Forces and potentials from energy bounds for ¹Σ⁺ and ³Π in two electrons on charges 2 and 3/2 at R = 0.6 bohr

Two electrons move in the continuum around fixed point charges: X(1) and X(2) are a distance R apart, where R = 0.6. In atomic units Ĥ = h₁ + h₂ + 1/r₁₂, with h = −∇²/2 − 2/r_X(1) − (3/2)/r_X(2). Energies omit the Coulomb energy among the centres, 3/0.6 = 5. The point group is C∞v, of whose rotations about the z axis only multiples of 45° are used to sort the states. In each of the sectors ¹Σ⁺ (totally symmetric) and ³Π (transforming like x), the levels are E₀ ≤ E₁ ≤ …, with each multiplet counted once. What does an enclosure of E₀ prove about the exact state?

Bounds are rounded outwards (lower ones and ρ down, upper ones up), and the factor 2λ + 2c − s is rounded up. Relative widths come from the printed numbers.

Certified lower bounds on the levels of h include −4.413 (1σ), −1.741 (2σ), −1.448 (1π), −1.290 (3σ), −0.685 (2π) and −0.656 (3π). Their sums bound the levels of Ĥ, as the repulsion is positive. Bazley's projection, 1/r₁₂ ≥ (Q r₁₂ Q)⁻¹ with Q spanned by the pairs of 43 orbitals, restores part of it:

sector | some low configurations without repulsion | Bazley's E₀ ≥ | Bazley's E₁ ≥
¹Σ⁺ | (1σ)² −8.826, 1σ 2σ −6.154, 1σ 3σ −5.703 | −7.453 | −5.275
³Π | 1σ 1π −5.861, 1σ 2π −5.098, 1σ 3π −5.069 | −5.227 | −4.770

A normalized ψ of K correlated Gaussians has λ = ⟨Ĥ⟩ and r = (Ĥ − λ)ψ. Even with half its kinetic energy, h is certified to stay above −6.9. So with T the electrons' kinetic energy and any s > 0, Ĥ + c ≥ (T + s)/2 for c = 13.8 + s/2. Given ρ ≤ E₁ and μ ≥ ⟨r|(Ĥ + c)⁻¹|r⟩, the weighted Temple inequality bounds λ − E₀ by ε = μ(ρ + c)/(ρ − λ). Where Bazley's bound on E₀ is closer, ε is the distance to that. The part χ of ψ orthogonal to the exact state lies above ρ and has ⟨χ|Ĥ − E₀|χ⟩ ≤ ε, so ‖χ‖² ≤ b = ε/(ρ − λ) and ⟨χ|T|χ⟩ ≤ τ = 2ε + (2λ + 2c − s)b. By hydrogen's inequality ⟨χ|1/r|χ⟩ ≤ ‖χ‖‖∇χ‖, its 1/r₁₂ is at most √(bτ), and its Σ1/r over both electrons twice that. For an operator A ≥ 0, √⟨A⟩ obeys the triangle inequality, so the exact mean lies between the two values (√⟨ψ|A|ψ⟩ ± √⟨χ|A|χ⟩)², once the larger is divided by 1 − b. Each step is rounded outwards, with μ covering the rounding of λ, and each ± has one more unit in its last digit for the rounding of the root before it.

¹Σ⁺ has ρ = −5.275, s = 5 and c = 16.3. Some smaller bases give:

K | λ | μ | ε | b | τ | √(T in ψ) ± √τ | exact T
32 | −7.38901 | 0.00102 | 0.00532 | 0.00252 | 0.0430 | 2.236 ± 0.209 | [4.1, 6.0]
64 | −7.389370 | 8.09×10⁻⁵ | 0.000422 | 0.000200 | 0.00341 | 2.2356 ± 0.0585 | [4.73, 5.27]
128 | −7.3893973 | 6.12×10⁻⁶ | 0.0000320 | 1.52×10⁻⁵ | 0.000260 | 2.2356 ± 0.0163 | [4.92, 5.08]

At K = 256 (33 s), λ = −7.38939915 and μ = 8.19×10⁻⁷. Rounding up, ε = 0.00000428, b = 0.00000428/2.11439915 = 2.03×10⁻⁶, τ = 2·0.00000428 + 12.83·2.03×10⁻⁶ = 3.47×10⁻⁵ and √(bτ) = 8.40×10⁻⁶.

A | mean in ψ | its root ± √(bound in χ) | exact mean | relative width
T | 4.998138 | 2.23565 ± 0.00591 | [4.971, 5.025] | 1.1%
1/r₁₂ | 1.324869 | 1.15103 ± 0.00291 | [1.318, 1.332] | 1.1%
Σ1/r_X(1) | 4.122354 | 2.03036 ± 0.00411 | [4.105, 4.140] | 0.85%
Σ1/r_X(2) | 3.645133 | 1.90922 ± 0.00411 | [3.629, 3.661] | 0.88%

³Π has ρ = −4.77, s = 5 and c = 16.3 (its Gaussians also reach ³Φ, which Bazley's bound puts above −4.733). Some smaller bases give:

K | λ | μ | ε | b | τ | √(T in ψ) ± √τ | exact T
32 | −5.2206 | 0.000625 | 0.0064 | 0.0143 | 0.259 | 1.933 ± 0.510 | [2.0, 6.1]
64 | −5.22088 | 9.82×10⁻⁵ | 0.00252 | 0.00559 | 0.101 | 1.933 ± 0.319 | [2.6, 5.2]
128 | −5.220923 | 2.15×10⁻⁵ | 0.000550 | 0.00122 | 0.0221 | 1.933 ± 0.150 | [3.1, 4.4]

At K = 256 (46 s), λ = −5.220928 and μ = 7.26×10⁻⁶. Rounding up, ε = 0.000186, b = 0.000186/0.450928 = 0.000413, τ = 2·0.000186 + 17.16·0.000413 = 0.00746 and √(bτ) = 0.00176.

A | mean in ψ | its root ± √(bound in χ) | exact mean | relative width
T | 3.73704 | 1.9331 ± 0.0865 | [3.40, 4.09] | 18%
1/r₁₂ | 0.57693 | 0.7596 ± 0.0421 | [0.51, 0.65] | 24%
Σ1/r_X(1) | 2.85489 | 1.6896 ± 0.0595 | [2.65, 3.07] | 15%
Σ1/r_X(2) | 2.55008 | 1.5969 ± 0.0595 | [2.36, 2.75] | 15%

The total energy E is E₀ ∈ [λ − ε, λ] plus the centres' own 5. The virial theorem gives the force on a uniform stretch, −R dE/dR = E + ⟨T⟩:

state | E | E + ⟨T⟩ | dE/dR | the frame tends to
¹Σ⁺ | [−2.3895, −2.3893] | [2.5815, 2.6357] | [−4.393, −4.302] | expand
³Π | [−0.2212, −0.2209] | [3.1788, 3.8691] | [−6.5, −5.2] | expand

The exact means are ordered as follows.
T: ³Π < ¹Σ⁺
1/r₁₂: ³Π < ¹Σ⁺
Σ1/r_X(1): ³Π < ¹Σ⁺
Σ1/r_X(2): ³Π < ¹Σ⁺